Confining the equilibrium size of ¹A₁ in two electrons on charges 1, 3/4 and 3/4 (equilateral triangle)

Two electrons move in the continuum around fixed point charges: X(1), X(2) and X(3) form an equilateral triangle of side R. In atomic units Ĥ = h₁ + h₂ + 1/r₁₂ + C/R, with h = −∇²/2 − 1/r_X(1) − (3/4)/r_X(2) − (3/4)/r_X(3). Here C/R is the centres' exact repulsion, so C is (9/16)/1 + 2·(3/4)/1 = 2.0625. The point group is C2v, with X(1) at (0, 0, 0.52)R, X(2) at (0, 0.50, −0.35)R and X(3) at (0, −0.50, −0.35)R. E(R) is the lowest level in ¹A₁ (totally symmetric). Where is its minimum, with the shape held fixed?

Bounds are rounded outwards (lower ones down, upper ones up), and each chord's constant term comes from its rounded slope. Gaps and percentages come from the printed numbers, and the gaps are rounded up.

At each size, h is replaced by certified lower bounds on its levels, and 1/r₁₂ by the smaller (Q r₁₂ Q)⁻¹ on a set Q of orbital pairs. That is Bazley's lower bound on E, and it also gives a ρ below the next level. A normalized ψ of K correlated Gaussians gives the upper bound λ, with residual r = (Ĥ − λ)ψ. For a shift c that makes Ĥ + c positive, (Ĥ − E)(Ĥ − ρ)/(Ĥ + c) ≥ 0. This weighted form of Temple's inequality puts E within the gap μ(ρ + c)/(ρ − λ) of λ, for a certified μ ≥ ⟨r|(Ĥ + c)⁻¹|r⟩, rounded up far enough to cover the rounding of λ. An uncertified scan with a small basis locates the well and guides the choice of sizes. At R = 1.64, where ρ = −0.560 and c = 3.443:

K | λ | weighted gap
8 | −1.1000 | 0.0119·2.883/0.5400 ≤ 0.0636
16 | −1.1042 | 0.00286·2.883/0.5442 ≤ 0.0152
32 | −1.10521 | 0.000405·2.883/0.54521 ≤ 0.00215
64 | −1.105353 | 4.60×10⁻⁵·2.883/0.545353 ≤ 0.000244
128 | −1.1053686 | 4.90×10⁻⁶·2.883/0.5453686 ≤ 0.0000260
256 | −1.10537017 | 6.58×10⁻⁷·2.883/0.54537017 ≤ 0.00000348

The well's lowest upper bound is U = −1.10537017, at R = 1.64. Other sizes, each with its own c, can do with fewer Gaussians where they lie well above that:

R | Bazley | ρ | K | λ | weighted gap | best lower bound L | seconds
0.8 | −0.7477 | 0.175 | 8 | −0.7102 | 0.0123·4.797/0.8852 ≤ 0.0667 | −0.7477 | 5.4
1.35 | −1.1105 | −0.443 | 32 | −1.08421 | 0.000391·3.13/0.64121 ≤ 0.00191 | −1.08612 | 5.9
1.565 | −1.1287 | −0.537 | 128 | −1.1042121 | 5.44×10⁻⁶·2.846/0.5672121 ≤ 0.0000273 | −1.1042394 | 20
1.622 | −1.1287 | −0.555 | 256 | −1.10529511 | 6.34×10⁻⁷·2.874/0.55029511 ≤ 0.00000332 | −1.10529843 | 61
1.636 | −1.1285 | −0.559 | 256 | −1.10536374 | 6.81×10⁻⁷·2.881/0.54636374 ≤ 0.00000360 | −1.10536734 | 60
1.64 | −1.1286 | −0.560 | 256 | −1.10537017 | 6.58×10⁻⁷·2.883/0.54537017 ≤ 0.00000348 | −1.10537365 | 52
1.649 | −1.1282 | −0.563 | 256 | −1.10536376 | 6.13×10⁻⁷·2.887/0.54236376 ≤ 0.00000327 | −1.10536703 | 60
1.665 | −1.1280 | −0.568 | 256 | −1.10528304 | 7.89×10⁻⁷·2.894/0.53728304 ≤ 0.00000425 | −1.10528729 | 51
1.73 | −1.1255 | −0.584 | 128 | −1.1041211 | 5.09×10⁻⁶·2.684/0.5201211 ≤ 0.0000263 | −1.1041474 | 20
2 | −1.1064 | −0.634 | 64 | −1.089109 | 5.31×10⁻⁵·2.515/0.455109 ≤ 0.000294 | −1.089403 | 10
3.2 | −0.9836 | −0.702 | 8 | −0.9685 | 0.0120·2.314/0.2665 ≤ 0.1042 | −0.9836 | 5.7
7 | −0.8231 | −0.677 | 8 | −0.8183 | 0.00529·2.489/0.1413 ≤ 0.0932 | −0.8231 | 5.9
15 | −0.7989 | −0.628 | 8 | −0.7913 | 0.00479·2.715/0.1633 ≤ 0.0797 | −0.7989 | 5.2
32 | −0.7875 | −0.640 | 8 | −0.7845 | 0.00475·2.776/0.1445 ≤ 0.0913 | −0.7875 | 11

Scaling lengths by R turns R²Ĥ into a kinetic energy plus R times a fixed potential, so R²E is concave and lies above its chords. Between sizes a and b, R²(E − U) is therefore at least its own chord less |U|(R − a)(b − R). Give each size with L > U the reach w = R√((L − U)/|U|), rounded down. By Cauchy–Schwarz, E stays above U between two sizes whose reaches add up to more than the step between them:

R | L − U | w | w + next w, against the step
0.8 | 0.35767017 | 0.455 | 0.633 > 0.55
1.35 | 0.01925017 | 0.178 | 0.228 > 0.215
1.565 | 0.00113077 | 0.05 | 0.063 > 0.057
1.622 | 0.00007174 | 0.013 | 0.01561 > 0.014
1.636 | 0.00000283 | 0.00261 | —
1.64 | −0.00000348 | no reach | —
1.649 | 0.00000314 | 0.00277 | 0.01717 > 0.016
1.665 | 0.00008288 | 0.0144 | 0.0719 > 0.065
1.73 | 0.00122277 | 0.0575 | 0.2975 > 0.27
2 | 0.01596717 | 0.24 | 1.3 > 1.2
3.2 | 0.12177017 | 1.06 | 4.59 > 3.8
7 | 0.28227017 | 3.53 | 11.42 > 8
15 | 0.30647017 | 7.89 | 24.99 > 17
32 | 0.31787017 | 17.1 | —

For small R, uniting the centres and dropping the electrons' repulsion (1s², charge 5/2) gives E ≥ −6.25 + 2.0625/R, which is at least −1.10 up to R = 0.4. Its reach there is 0.0278, and 0.4828 > 0.4 joins it to R = 0.8. For large R, the lowest level of h is above −0.5470 at R = 32 and never falls on stretching (Lieb and Simon), so from there on E ≥ −1.0940 > U. Over all R, then, E is lowest between R = 1.636 and 1.649 (±0.40%). The chords there, rounded down to R²E ≥ 2.97268608 − 3.62542625R and 2.98604809 − 3.63357382R, keep E above −1.1053737 and −1.1053790, so that minimum is in [−1.1053790, −1.10537017]. The minimum is between 0.32412017 and 0.3241290 below separated centres with one 1s electron on a charge 1 and one 1s electron on a charge 3/4 (−1/2 − 9/32 = −0.78125), a depth known to ±0.0014%. Other ways of breaking up, or of changing shape, may lie lower. Bazley's bounds alone first exceed U at R = 0.8 and 3.2, going outwards.